A donor off centre in a square quantum well in a magnetic field

An electron between hard walls at z = 0 and 1.5 has H = ½(p + A)² − 1/r, with r measured from z = 0.375 on the axis, and A = (−y, x), in effective atomic units. In the continuum, enclose E, the lowest level with L_z = −1, measured from (2/9)π² + 1.

Bounds are rounded outwards (lower ones down, upper ones up), with the costs Δ rounded down, and θ and the lowest K up. Percentages come from the printed bounds, and the one after “at most” is rounded up.

With ρ the distance in the plane, 1/r ≤ 1/ρ, and dropping the diamagnetic term gives the two-dimensional level n = 3/2, E ≥ −2/9 − 2, the last term being B(L_z − 1)/2.

Subband n is sin(nπz/1.5). The next six subbands, 2, 3, 4, 5, 6 and 7, cost 3, 8, 15, 24, 35 and 48 times (2/9)π² more than the lowest, or at least Δ = 6.57, 17.5, 32.8, 52.6, 76.7 and 105. Hydrogen's ground state and the diamagnetic inequality give ⟨1/r⟩ ≤ √(2⟨K⟩) for the whole kinetic energy K. The ratio of that bound to K's excess over the threshold falls as K grows. So in the higher subbands it is greatest at their lowest K, about 9.78, where it's √19.56/6.57 ≤ θ = 0.68. So 0.32Δ is left after the attraction. Let V(ρ) be the elements of 1/r from the lowest subband, with V₁ the diagonal one. Keeping that subband alone, the planar well of depth V₁ bounds E from above. Completing a square with each higher subband's remaining cost gives the deeper well W = V₁ + ΣV²/(0.32Δ), which bounds it from below. The table shows three of the V. Its W sums five, unrounded, and charges the rest of the variance to the sixth Δ.
ρ | 1/ρ | V₁ | V to 2 | V to 3 | V to 4 | variance of 1/r | W | 2.08/ρ − 1.648 + 0.5ρ²
0.06 | 16.7 | 4.26 | 3.0 | 1.1 | −0.43 | 15 | 9.04 | 33.0
0.09 | 11.1 | 3.72 | 2.3 | 0.71 | −0.38 | 7.5 | 6.48 | 21.5
0.1 | 10.0 | 3.58 | 2.2 | 0.61 | −0.36 | 6.2 | 5.93 | 19.2
0.2 | 5.00 | 2.68 | 1.2 | 0.14 | −0.21 | 1.5 | 3.32 | 8.77
0.3 | 3.33 | 2.17 | 0.70 | 8.3e-4 | −0.12 | 0.51 | 2.40 | 5.33
0.5 | 2.00 | 1.57 | 0.31 | −0.046 | −0.037 | 0.10 | 1.62 | 2.64
0.8 | 1.25 | 1.11 | 0.12 | −0.032 | −0.0062 | 0.015 | 1.11 | 1.27
1 | 1.00 | 0.917 | 0.071 | −0.022 | −0.0015 | 0.0055 | 0.920 | 0.932
2 | 0.500 | 0.488 | 0.011 | −0.0044 | 5.2e-4 | 1.5e-4 | 0.488 | 1.39
3 | 0.333 | 0.330 | 0.0036 | −0.0014 | 2.3e-4 | 1.5e-5 | 0.330 | 3.55
The last column is proved to exceed W, so E ≥ −2 + 1.648 − 2.08²/(2·1.5²) ≥ −1.314. The mean squared separation along z is 2.25·(7/48 − 0.5/π²) ≈ 0.214, so far out V₁ ≈ 1/ρ − 0.107/ρ³.

Fine staircases put V₁'s level between −0.8376 and −0.8373, so E ≤ −0.8373. All the V² add up to the variance of 1/r in the lowest subband, so W's sum can stop after a few terms, with the remainder charged to the next Δ:
terms | next Δ | lower | gap/binding | seconds
0 | 6.57 | −0.8497 | 1.5% | 0.6
1 | 17.5 | −0.8491 | 1.4% | 0.6
2 | 32.8 | −0.8489 | 1.4% | 0.6
3 | 52.6 | −0.8489 | 1.4% | 0.6
5 | 105 | −0.8489 | 1.4% | 0.6
So one subband misses at most 1.4% of the binding energy, which is taken at the upper bound. The staircases' own error is 2.6% of the last gap.

The one-subband state has ⟨ρ⟩ ≈ 1.21 and ⟨V₁⟩ ≈ 0.876, and ⟨V²⟩/Δ is 0.023/6.57 ≈ 0.0035 for 2, 7.0e-4/17.5 ≈ 4.0e-5 for 3, 4.4e-4/32.8 ≈ 1.3e-5 for 4, 5.5e-4/52.6 ≈ 1.0e-5 for 5 and 2.2e-4/76.7 ≈ 2.9e-6 for 6 (uncertified).

Moving the donor (at the centre only odd n couple):
its z | θ | lower | upper | gap/binding
0.75 | 0.37 | −0.90209 | −0.90052 | 0.17%
0.5625 | 0.68 | −0.89007 | −0.88318 | 0.78%
0.375 | 0.68 | −0.8489 | −0.8373 | 1.4%
0.1875 | 0.68 | −0.7870 | −0.7766 | 1.3%
0 | 0.68 | −0.72057 | −0.71321 | 1.0%
−0.375 | 0.68 | −0.60356 | −0.59984 | 0.62%